Choosing moments to bound the energy of an eight-site piece of the triangular lattice in the attractive Hubbard model

The sites, with one orbital each, lie on a triangular grid:

 1
   2   3
 4       5   6
   7   8

The eight nearest-neighbour bonds are 1–2–3, 5–6, 7–8, 2–4, 3–5, 4–7 and 5–8. The Hamiltonian is H = −t Σ hᵢⱼ + U Σ nᵢ↑nᵢ↓, where hᵢⱼ = Σσ (c†ᵢσ cⱼσ + h.c.) hops along a bond. Here t = 1 and U = −4, so energies are in units of t.

E₀ is the lowest energy of this finite lattice model with six electrons. Which of 10 families of constraints raise a lower bound on it most cheaply?

Bounds are rounded outwards (lower ones down, upper ones up), and in the table of candidates, shares between 1.5% and 2% are rounded down. Unless stated otherwise, gaps and percentages come from the printed numbers.

The one-electron levels are ±2.175, ±1.414, ±1.126 and 0 (twice), so six free electrons close a shell below a gap of 1.126, at a total of −9.43. With the interaction, the best determinant found gives E₀ ≤ −15.7092, and a Lanczos vector of spin 0 over 3136 determinants gives E₀ ≤ −16.4203. Their difference, 0.7111, serves as the correlation energy.

A ground state makes the matrix ⟨A†B⟩ positive semidefinite for A, B in any list of operators, and has ⟨A†(Σnᵢ − 6)⟩ = 0, so the least ⟨H⟩ under these conditions is a lower bound. The first list has 1, cᵢσ, nᵢ, nᵢ↑nᵢ↓, cᵢ↑cᵢ↓, the spins Sᵢ and their adjoints. Averaging over spin rotations and the symmetry (1↔6, 2↔5, 4↔8) leaves 119 unknown moments, and the bound is −21.4312, which up to rounding is the free value plus U for three pairs. No state has the optimal moments found. They make site 2 empty, single and double with probabilities p₀ = 0.500, p₁ = 0.000 and p₂ = 0.500, for which Cauchy–Schwarz limits √(⟨h₁₂⟩² + ⟨h₂₃⟩² + ⟨h₂₄⟩²) to √(8p₁)(√p₀ + √p₂) = 0.00, yet they have √(1.257² + 1.100² + 1.010²) = 1.95.

At site 2 the equations of motion are
  [c₂↑, H] = −c₁↑ − c₃↑ − c₄↑ − 4n₂↓c₂↑,
  [n₂↓c₂↑, H] = −4n₂↓c₂↑ − (n₂↓c₁↑ − S⁻₂c₁↓ + c†₁↓c₂↑c₂↓) − (n₂↓c₃↑ − S⁻₂c₃↓ + c†₃↓c₂↑c₂↓) − (n₂↓c₄↑ − S⁻₂c₄↓ + c†₄↓c₂↑c₂↓).
They suggest some of these 10 candidates, each taken together with adjoints, spin-rotated images and i ↔ j:
- Hubbard operators: nᵢ↓cᵢ↑ on the 8 sites
- bond hops: c†ᵢσ cⱼσ′ on the 8 bonds
- charge-dressed electrons: nᵢcⱼ↑ on the 8 bonds
- pair-dressed holes: c†ⱼ↓cᵢ↑cᵢ↓ on the 8 bonds
- assisted hops: Σσ (nᵢ,−σ − ½)c†ᵢσ cⱼσ on the 8 bonds
- spin-dressed Hubbard operators: Sᶻᵢ(nⱼ↓ − ½)cⱼ↑ + S⁻ᵢ(nⱼ↑ − ½)cⱼ↓ on the 8 bonds
- distant pair dressings: c†ₖ↓cᵢ↑cᵢ↓ on the 10 pairs i, k two bonds apart
- distant hops: c†ᵢσ cₖσ′ on the 10 pairs i, k two bonds apart
- three-site operators: the spin-½ parts of c†cc, one factor per site, on the 10 connected triples
- two-site density matrices: ρ ⪰ 0 on the 8 bonds

Each round tries every candidate left. The table gives the share of the remaining gap that it closes, and in brackets the moments that it adds. Of those that close at least 2% and a third of the round's largest share, the best per added moment is kept. A row ends when its family is kept. We stop after six rounds. Figures for sets whose bounds aren't printed use unrounded values.

candidate | round 1 | round 2 | round 3 | round 4 | round 5 | round 6
Hubbard operators | 90% (45) | 83% (33)
bond hops | 84% (138) | 76% (130) | 1% (130) | 3% (114) | <0.1% (108) | 1% (98)
charge-dressed electrons | 0% (116) | 20% (104) | 33% (152)
pair-dressed holes | 0% (108) | 28% (100) | 22% (148) | 48% (228)
assisted hops | 57% (244) | 48% (232) | 0% (226) | 4% (206) | 0% (190) | 0.3% (190)
spin-dressed Hubbard operators | 16% (136) | 46% (124) | 16% (152) | 9% (254) | 3% (336) | 5% (442)
distant pair dressings | 0% (150) | 16% (150) | 8% (200) | 17% (321) | 24% (385)
distant hops | 9% (180) | 20% (180) | 0% (170) | <0.1% (148) | 0.2% (148) | 1% (121)
three-site operators | 1.9% (764) | 33% (764) | 19% (930) | 33% (1237) | 29% (1414) | 32% (1662)
two-site density matrices | 43% (12)

round | added | moments | largest block | seconds for the kept set | E₀ ≥ | gap/correlation energy
1 | two-site density matrices | 131 | 10 | 0.09 | −19.2603 | 399%
2 | Hubbard operators | 164 | 10 | 0.1 | −16.9012 | 68%
3 | charge-dressed electrons | 316 | 18 | 0.2 | −16.7421 | 45%
4 | pair-dressed holes | 544 | 26 | 0.3 | −16.5880 | 24%
5 | distant pair dressings | 929 | 36 | 0.9 | −16.5485 | 18%
6 | three-site operators | 2591 | 66 | 9.0 | −16.5077 | 12%

The three-site operators work together with the two-site density matrices: they raise the bound by 0.097 in round 1, but by 0.930 in round 2. Once the Hubbard operators are in, the gain from bond hops falls from 2.145 to 0.005. Leaving one family out of the final set multiplies its gap by 1.00 (two-site density matrices), 15 (Hubbard operators), 2.1 (charge-dressed electrons), 1.92 (pair-dressed holes), 1.36 (distant pair dressings) and 1.47 (three-site operators).

Here are some uncertified moments of the optima found, beside the symmetry-averaged trial state's.

moment | round 1 | round 2 | round 6 | trial state
⟨n₁⟩ | 0.269 | 0.409 | 0.274 | 0.271
⟨n₂⟩ | 1.003 | 1.086 | 1.202 | 1.269
⟨n₃⟩ | 0.762 | 0.651 | 0.572 | 0.506
⟨n₄⟩ | 0.848 | 0.720 | 0.659 | 0.590
⟨n₇⟩ | 0.998 | 0.921 | 1.160 | 1.234
⟨n₁↑n₁↓⟩ | 0.078 | 0.161 | 0.086 | 0.082
⟨n₂↑n₂↓⟩ | 0.440 | 0.423 | 0.477 | 0.508
⟨n₃↑n₃↓⟩ | 0.323 | 0.242 | 0.190 | 0.156
⟨n₄↑n₄↓⟩ | 0.360 | 0.273 | 0.231 | 0.195
⟨n₇↑n₇↓⟩ | 0.435 | 0.367 | 0.475 | 0.509
⟨h₁₂⟩ | 0.900 | 0.903 | 0.885 | 0.931
⟨h₂₃⟩ | 1.184 | 0.941 | 0.928 | 0.909
⟨h₂₄⟩ | 1.248 | 0.946 | 0.888 | 0.858
⟨h₄₇⟩ | 1.271 | 1.014 | 1.047 | 1.044

The mean occupations per one-electron orbital, each rounded on its own, are:

level | round 1 | round 2 | round 6 | trial state
−2.175 | 1.948 | 1.856 | 1.826 | 1.821
−1.414 | 1.947 | 1.666 | 1.692 | 1.712
−1.126 | 1.992 | 1.489 | 1.657 | 1.669
0.000 | 0.049 | 0.328 | 0.165 | 0.136
1.126 | 0.007 | 0.152 | 0.200 | 0.215
1.414 | 0.000 | 0.134 | 0.168 | 0.185
2.175 | 0.009 | 0.046 | 0.126 | 0.126

With the multipliers checked in interval arithmetic, the families kept give −16.5077 ≤ E₀ ≤ −16.4203. For other values of U, here is the bracket with the first list and Hubbard operators, and the share of it that one more family closes.

U | −8 | −2 | 1 | 2 | 4 | 8 | 16
E₀ ≤ | −26.518 | −12.413 | −8.330 | −7.471 | −6.327 | −5.265 | −4.575
E₀ ≥ | −27.084 | −12.628 | −8.393 | −7.686 | −6.949 | −6.568 | −6.330
bond hops | 0% | 0.1% | 0.1% | 4% | 12% | 19% | 18%
charge-dressed electrons | 31% | 36% | 29% | 27% | 33% | 42% | 47%
pair-dressed holes | 20% | 18% | 17% | 14% | 14% | 13% | 5%
assisted hops | 0.5% | 0.4% | <0.1% | <0.1% | 12% | 42% | 63%
spin-dressed Hubbard operators | 9% | 13% | 17% | 18% | 27% | 42% | 51%
distant pair dressings | 6% | 9% | 6% | 4% | 4% | 3% | 1%
distant hops | 0% | 0% | 0% | 0% | 0% | <0.1% | 0%
three-site operators | 12% | 23% | 23% | 20% | 14% | 12% | 9%
two-site density matrices | 5% | 4% | 5% | 6% | 16% | 39% | 56%